The order of levels in a quartic potential with a 1/r⁴ core in three dimensions

(a) A particle in three dimensions has H = −∇² + V with V = r⁴/2 + 1/(4r⁴) (ħ²/2m = 1). Let E(n, ℓ) be the level with n radial nodes and angular momentum ℓ ≥ 0. Place E(1, 1) among the nodeless levels E(0, ℓ).
(b) As in (a), with V = r⁴/2 + 9/r⁴.

Bounds are rounded outwards (lower ones down, upper ones up). Percentages come from the rounded numbers as printed.

(a) Sector ℓ = 1. Writing ψ = rYf(r), with Y a spherical harmonic, makes f a radial function in 5 dimensions, with ∇²f = f″ + 4f′/r and weight r⁴. The isotonic potential V₀ = 81r²/25 + 54/(25r²) has levels eₙ = (9/5)(4n + 31/5). Since
  r⁴(V − V₀ + 71/12) = r⁸/2 − 81r⁶/25 + 71r⁴/12 − 54r²/25 + 1/4 = (1/2)(r⁴ − 81r²/25 + 2/3)² + 3r⁴/2500 + 1/36 ≥ 0
min–max gives E(1, 1) ≥ 459/25 − 71/12 = 3733/300.

Take φ = r e^(−r²) and the orthogonal χ = (r² − 7/4)φ. Matrix elements are taken as (g, Hh) = ∫(g′h′ + Vgh). Averaging over the normalized φ², ⟨rⁿ⁺²⟩/⟨rⁿ⟩ = (n + 7)/4, so ⟨1/r⁴⟩ = 16/15, ⟨1/r²⟩ = 4/5, ⟨r²⟩ = 7/4, ⟨r⁴⟩ = 63/16, ⟨r⁶⟩ = 693/64 and ⟨r⁸⟩ = 9009/256. Then
  (φ, Hφ) = ⟨r⁴/2 + 4r² − 4 + 1/r² + 1/(4r⁴)⟩ = 63/32 + 7 − 4 + 4/5 + 4/15 = 2897/480
  (φ, Hχ) = ⟨r⁶/2 + 25r⁴/8 − 15r² + 10 − 3/(2r²) − 7/(16r⁴)⟩ = 693/128 + 1575/128 − 105/4 + 10 − 6/5 − 7/15 = −19/96
  (χ, Hχ) = ⟨r⁸/2 + 9r⁶/4 − 783r⁴/32 + 197r²/4 − 45/2 + 35/(16r²) + 49/(64r⁴)⟩ = 9009/512 + 6237/256 − 49329/512 + 1379/16 − 45/2 + 7/4 + 49/60 = 45571/3840
  ‖χ‖² = ⟨r⁴ − 7r²/2 + 49/16⟩ = 63/16 − 49/8 + 49/16 = 7/8
The Ritz values solve (E − 2897/480)(E − 45571/3360) = 361/8064, so E(0, 1) ≤ 2195/224 − √((6323/1680)² + 361/8064) < 6.03 and E(1, 1) ≤ 2195/224 + √((6323/1680)² + 361/8064) < 13.57.

Sector ℓ = 3, where ψ = r³f(r) times a harmonic and the weight is r⁸. Take f = φ = r e^(−r²), so that f′/φ = 1/r − 2r. Averaging over the normalized φ², ⟨rⁿ⁺²⟩/⟨rⁿ⟩ = (n + 11)/4, so ⟨1/r⁴⟩ = 16/63, ⟨1/r²⟩ = 4/9, ⟨r²⟩ = 11/4 and ⟨r⁴⟩ = 143/16. Then
  kinetic = ⟨4r² − 4 + 1/r²⟩ = 11 − 4 + 4/9 = 67/9
  potential = ⟨r⁴/2 + 1/(4r⁴)⟩ = 143/32 + 4/63 = 9137/2016
and E(0, 3) ≤ 67/9 + 9137/2016 = 24145/2016 < 11.98.

Sector ℓ = 4, where ψ = r⁴f(r) times a harmonic and the weight is r¹⁰. Here H ≥ inf U with U = V + div W − W² and div W = W′ + 10W/r. For W = 5r/3,
  div W = 55/3 and W² = 25r²/9
  U = r⁴/2 − 25r²/9 + 55/3 + 1/(4r⁴)
  r⁴(U − 72/5) = r⁸/2 − 25r⁶/9 + 59r⁴/15 + 1/4 = (1/2)r⁴(r² − 25/9)² + 61r⁴/810 + 1/4 ≥ 0
so E(0, 4) ≥ 72/5 = 14.4.

So E(0, 3) < E(1, 1) < E(0, 4), with 12.44 ≤ E(1, 1) ≤ 13.57, a width of 15% of its numerical height above E(0, 1). Numerically (uncertified), E(1, 1) ≈ 13.484, E(0, 1) ≈ 6.004, E(0, 3) ≈ 11.921 and E(0, 4) ≈ 15.368.

(b) Sector ℓ = 1. Writing ψ = rYf(r), with Y a spherical harmonic, makes f a radial function in 5 dimensions, with ∇²f = f″ + 4f′/r and weight r⁴. The isotonic potential V₀ = 529r²/100 + 8901/(400r²) has levels eₙ = (23/10)(4n + 119/10). Since
  r⁴(V − V₀ + 91/5) = r⁸/2 − 529r⁶/100 + 91r⁴/5 − 8901r²/400 + 9 = (1/2)(r⁴ − 529r²/100 + 21/5)² + (159/20000)(r² − 115/53)² + 1209/8480 ≥ 0
min–max gives E(1, 1) ≥ 3657/100 − 91/5 = 1837/100.

Take φ = r⁴ e^(−5r²/4) and the orthogonal χ = (r² − 13/5)φ. Averaging over the normalized φ², ⟨rⁿ⁺²⟩/⟨rⁿ⟩ = (n + 13)/5, so ⟨1/r⁴⟩ = 25/99, ⟨1/r²⟩ = 5/11, ⟨r²⟩ = 13/5, ⟨r⁴⟩ = 39/5, ⟨r⁶⟩ = 663/25 and ⟨r⁸⟩ = 12597/125. Then
  (φ, Hφ) = ⟨r⁴/2 + 25r²/4 − 20 + 16/r² + 9/r⁴⟩ = 39/10 + 65/4 − 20 + 80/11 + 25/11 = 2133/220
  (φ, Hχ) = ⟨r⁶/2 + 99r⁴/20 − 165r²/4 + 76 − 163/(5r²) − 117/(5r⁴)⟩ = 663/50 + 3861/100 − 429/4 + 76 − 163/11 − 65/11 = −59/550
  (χ, Hχ) = ⟨r⁸/2 + 73r⁶/20 − 1478r⁴/25 + 833r²/4 − 251 + 1534/(25r²) + 1521/(25r⁴)⟩ = 12597/250 + 48399/500 − 57642/125 + 10829/20 − 251 + 1534/55 + 169/11 = 2173/110
  ‖χ‖² = ⟨r⁴ − 26r²/5 + 169/25⟩ = 39/5 − 338/25 + 169/25 = 26/25
The Ritz values solve (E − 2133/220)(E − 10865/572) = 3481/314600, so E(0, 1) ≤ 41027/2860 − √((6649/1430)² + 3481/314600) < 9.70 and E(1, 1) ≤ 41027/2860 + √((6649/1430)² + 3481/314600) < 19.00.

Sector ℓ = 4, where ψ = r⁴f(r) times a harmonic and the weight is r¹⁰. Take f = φ = r e^(−r²), so that f′/φ = 1/r − 2r. Averaging over the normalized φ², ⟨rⁿ⁺²⟩/⟨rⁿ⟩ = (n + 13)/4, so ⟨1/r⁴⟩ = 16/99, ⟨1/r²⟩ = 4/11, ⟨r²⟩ = 13/4 and ⟨r⁴⟩ = 195/16. Then
  kinetic = ⟨4r² − 4 + 1/r²⟩ = 13 − 4 + 4/11 = 103/11
  potential = ⟨r⁴/2 + 9/r⁴⟩ = 195/32 + 16/11 = 2657/352
and E(0, 4) ≤ 103/11 + 2657/352 = 5953/352 < 16.92.

Sector ℓ = 5, where ψ = r⁵f(r) times a harmonic and the weight is r¹². Here H ≥ inf U with U = V + div W − W² and div W = W′ + 12W/r. For W = 17r/6 − 2,
  div W = 221/6 − 24/r and W² = 289r²/36 − 34r/3 + 4
  U = r⁴/2 − 289r²/36 + 34r/3 + 197/6 − 24/r + 9/r⁴
  r⁴(U − 1433/72) = r⁸/2 − 289r⁶/36 + 34r⁵/3 + 931r⁴/72 − 24r³ + 9 = (r − 2)²[(r − 6/5)²(r⁴/2 + 16r³/5 + 4439r²/900 + 2758r/1125 + 25/72) + 547r²/1500 + 1279r/9375] + (28/9)(r − 3/2)² ≥ 0
so E(0, 5) ≥ 1433/72 > 19.90.

So E(0, 4) < E(1, 1) < E(0, 5), with 18.37 ≤ E(1, 1) ≤ 19.00, a width of 6.8% of its numerical height above E(0, 1). Numerically (uncertified), E(1, 1) ≈ 18.972, E(0, 1) ≈ 9.676, E(0, 4) ≈ 16.813 and E(0, 5) ≈ 20.144.